Nucleation of superconductivity in a film in a stepped magnetic field

The linearized Ginzburg–Landau operator H = −∂²/∂x² + (−i∂/∂y − A(x))² + V(x) acts in the continuum strip, with ∂ψ/∂x = 0 at x = 0 and ∂ψ/∂x = 0 at x = 3.5. The field B = A′ is 1 for 0 < x < 2 and 2 for 2 < x < 3.5, and A(0) = 0. V is 0.5 for 2 < x < 3.5, and otherwise 0. Enclose E, the bottom of the spectrum.

Bounds are rounded outwards (lower ones down, upper ones up), and the least values of G and the parabolas' minima are rounded down. Gaps come from the printed numbers.

Here A = x and 2x − 2 in turn. For ψ = e^(iky)f(x), the potential for f is (A − k)² + V, with lowest level E(k).

From above, take f = 45 − 8x − 4x² on 0 < x < 2.5, and 0 elsewhere.
x | ∫f² | ∫f′² | ∫Af² | ∫A²f²
0 to 2 | 32686/15 | 1664/3 | 22894/15 | 168088/105
2 to 2.5 | 439/15 | 1016/3 | 3961/60 | 15754/105
The best k is ⟨A⟩ ≈ 0.721034, with energy 0.40453 + 0.79285 − 0.51989 + 0.00663 (the last from V), so E ≤ 0.685.

At k = 0.7, for any continuous F, expanding ∫(f′ + Ff)² ≥ 0 bounds E(k) by the least of G = F′ − F² + (A − 0.7)² + V.
x | F | G | least
0 to 0.25 | 0.32x | 0.81 − 1.4x + 0.8976x² | 0.516
0.25 to 0.5 | −0.05 + 0.52x | 1.0075 − 1.348x + 0.7296x² | 0.515
0.5 to 0.75 | −0.13 + 0.68x | 1.1531 − 1.2232x + 0.5376x² | 0.538
0.75 to 1 | −0.19 + 0.76x | 1.2139 − 1.1112x + 0.4224x² | 0.525
1 to 1.25 | −0.27 + 0.84x | 1.2571 − 0.9464x + 0.2944x² | 0.534
1.25 to 1.5 | −0.32 + 0.88x | 1.2676 − 0.8368x + 0.2256x² | 0.520
1.5 to 1.75 | −0.44 + 0.96x | 1.2564 − 0.5552x + 0.0784x² | 0.524
1.75 to 2 | −0.86 + 1.2x | 0.9504 + 0.664x − 0.44x² | 0.518
2 to 2.25 | 0.1 + 0.72x | 8.5 − 10.944x + 3.4816x² | 0.538
2.25 to 2.5 | 2.26 − 0.24x | 2.4424 − 9.7152x + 3.9424x² | 0.541
2.5 to 2.75 | 7.96 − 2.52x | −58.0916 + 29.3184x − 2.3504x² | 0.514
2.75 to 3 | 19.62 − 6.76x | −383.9144 + 254.4624x − 41.6976x² | 0.519
3 to 3.25 | 22.5 − 7.72x | −506.18 + 336.6x − 55.5984x² | 0.511
3.25 to 3.5 | 12.23 − 4.56x | −146.3429 + 100.7376x − 16.7936x² | 0.517
The boundary terms have the right sign, as F(0) = 0 ≥ 0 and F(3.5) = −3.73 ≤ 0, so E(0.7) ≥ 0.511, against an uncertified estimate of 0.617.

A ranges from 0 to 5, and beyond those k the potential only rises. In between, E(k) − k² is a minimum of functions linear in k, so it's concave and lies above its chords. Fine step potentials bound E(k) at each node:
k | E(k) ≥ | parabola below E back to the last node (rounded) | its minimum
0 | 1.005 | – | –
0.6 | 0.626 | k² − 1.2317k + 1.0050 | 0.626 at 0.6
0.7 | 0.616 | k² − 1.4000k + 1.1060 | 0.616 at 0.7
0.9 | 0.637 | k² − 1.4950k + 1.1725 | 0.613 at 0.75
1.1 | 0.706 | k² − 1.6550k + 1.3165 | 0.637 at 0.9
2 | 1.369 | k² − 2.3633k + 2.0957 | 0.699 at 1.18
3.3 | 1.746 | k² − 5.0100k + 7.3890 | 1.113 at 2.51
5 | 2.495 | k² − 7.8594k + 16.7921 | 1.349 at 3.93
The weakest stretch, 0.7 to 0.9, gives E ≥ 0.613.

Finite elements at k = 0.721 give E ≤ 0.616598. Adding nodes where the bound is weakest, with each E(k) bounded to five places:
nodes | weakest k | lower | gap/max abs(B) | seconds
2 | 2.35 | −4.6 | 2.6 | 0.07
4 | 0.91 | 0.17 | 0.22 | 0.1
7 | 0.63 | 0.6116 | 0.0025 | 0.2
10 | 0.73 | 0.616507 | 4.6e-5 | 0.3
With 10 nodes, the parabolas stay above the unrounded upper bound outside [0.7, 0.75], so any minimizing k lies there.

At k = 0.721, ⟨x⟩ ≈ 0.72, ⟨(A − k)²⟩ ≈ 0.265 and E″ ≈ 1.4, and the regions hold 0.9856 and 0.0144 of the state (uncertified). The commutator bound H ≥ B + V ≥ 1 is false here, as it omits a boundary term.